Levels of a harmonic trap with a Gaussian dimple, bounded by its classical partition function

In the continuum in three dimensions, H = −½∇² + V(r) (ħ = 1, unit mass), with V(r) = r²/2 − 5e^(−2r²). Bound the lowest level E for ℓ = 0, 1, 2, 5, 8, 9 and 10, from integrals of the Boltzmann factor e^(−tV). Errors, in brackets, are relative to the kinetic energy.

Bounds are rounded outwards (lower ones down, upper ones up). Errors come from the printed numbers, unless stated otherwise.

Dividing out r^ℓ makes each of these levels a ground state in D = 3 + 2ℓ dimensions. There the classical partition function is Z = cJ/(0.5t)^(D/2), with J = ∫r^(D−1) e^(−tV) dr and c = 2^(1−D)/Γ(D/2). Golden–Thompson gives e^(−tE) ≤ Z for every t (Symanzik's bound). One can instead bound the kinetic energy by the density's entropy (log-Sobolev), and then use Gibbs' variational principle. That raises the bound to E ≥ (D ln(e/2) − ln Z)/t, which is exact for an oscillator. For comparison, Hardy's inequality gives E ≥ min[V + 0.125(D − 2)²/r²]. From above, ψ = e^(−tV/2) has the energy ⟨V⟩ + 0.125t²⟨V′²⟩, where V′ = r + 20r e^(−2r²). Integrals are enclosed in interval arithmetic, and errors are measured from the middle of a validated node count's interval.

For ℓ = 0, D = 3, c = 1/(2√π) and 0.035 < E < 0.036, with a kinetic energy near 1.65.
- Hardy's inequality gives the minimum of V + 0.125/r², at r ≈ 0.35, so E ≥ −2.84 (174%).
- Symanzik, at t = 1.1: J ≈ 5.215 and ln Z ≈ 1.283, so E ≥ −1.17 (73%).
- Log-Sobolev, at t = 0.99: J ≈ 4.136, so tE is at least about 0.921 − 1.209, and E ≥ −0.30 (20%). Numerically, Gibbs' step causes 82% of the unrounded error.
- The trial state, at t = 0.87: ⟨V⟩ ≈ −1.007 and ⟨V′²⟩ ≈ 21.134, so E ≤ 1.00 (58%).

The log-Sobolev bound in the other sectors:
ℓ | c | t | J | ln Z | lower
1 | 1/(12√π) | 1.3 | 3.591 | −0.702 | 1.72 (19%)
2 | 1/(120√π) | 1.6 | 4.850 | −3.000 | 3.21 (8.3%)
5 | 1/(665280√π) | 2 | 145.449 | −9.00050 | 6.4947 (0.038%)
8 | 1/(17643225600√π) | 2 | 59664.5339 | −13.16948962 | 9.4998465 (0.00013%)
9 | 1/(670442572800√π) | 2 | 566696.052 | −14.55599046 | 10.4999498 (0.000023%)
10 | 1/(28158588057600√π) | 2 | 5949908.400 | −15.942352066 | 11.49998345 (4.1×10⁻⁶%)

The other two lower bounds, the trial state's upper bound, and the true level with its uncertified kinetic energy:
ℓ | Hardy | Symanzik | trial state | E between | ⟨T⟩
1 | 0.65 (80%) | 0.61 (82%) | 2.99 (54%) | 2.046 and 2.047 | 1.75
2 | 2.45 (48%) | 1.97 (73%) | 3.95 (30%) | 3.369 and 3.370 | 1.93
5 | 5.49 (31%) | 4.75 (54%) | 6.517 (0.65%) | 6.49593 and 6.49594 | 3.26
8 | 8.49 (21%) | 6.98 (53%) | 9.49997 (0.0025%) | 9.49985282 and 9.49985283 | 4.75
9 | 9.49 (19%) | 7.72 (53%) | 10.499974 (0.00044%) | 10.49995102 and 10.49995103 | 5.25
10 | 10.49 (18%) | 8.46 (53%) | 11.4999883 (0.000080%) | 11.49998368 and 11.49998369 | 5.75

Hardy beats Symanzik for ℓ = 1, 2, 5, 8, 9 and 10, but never beats log-Sobolev here.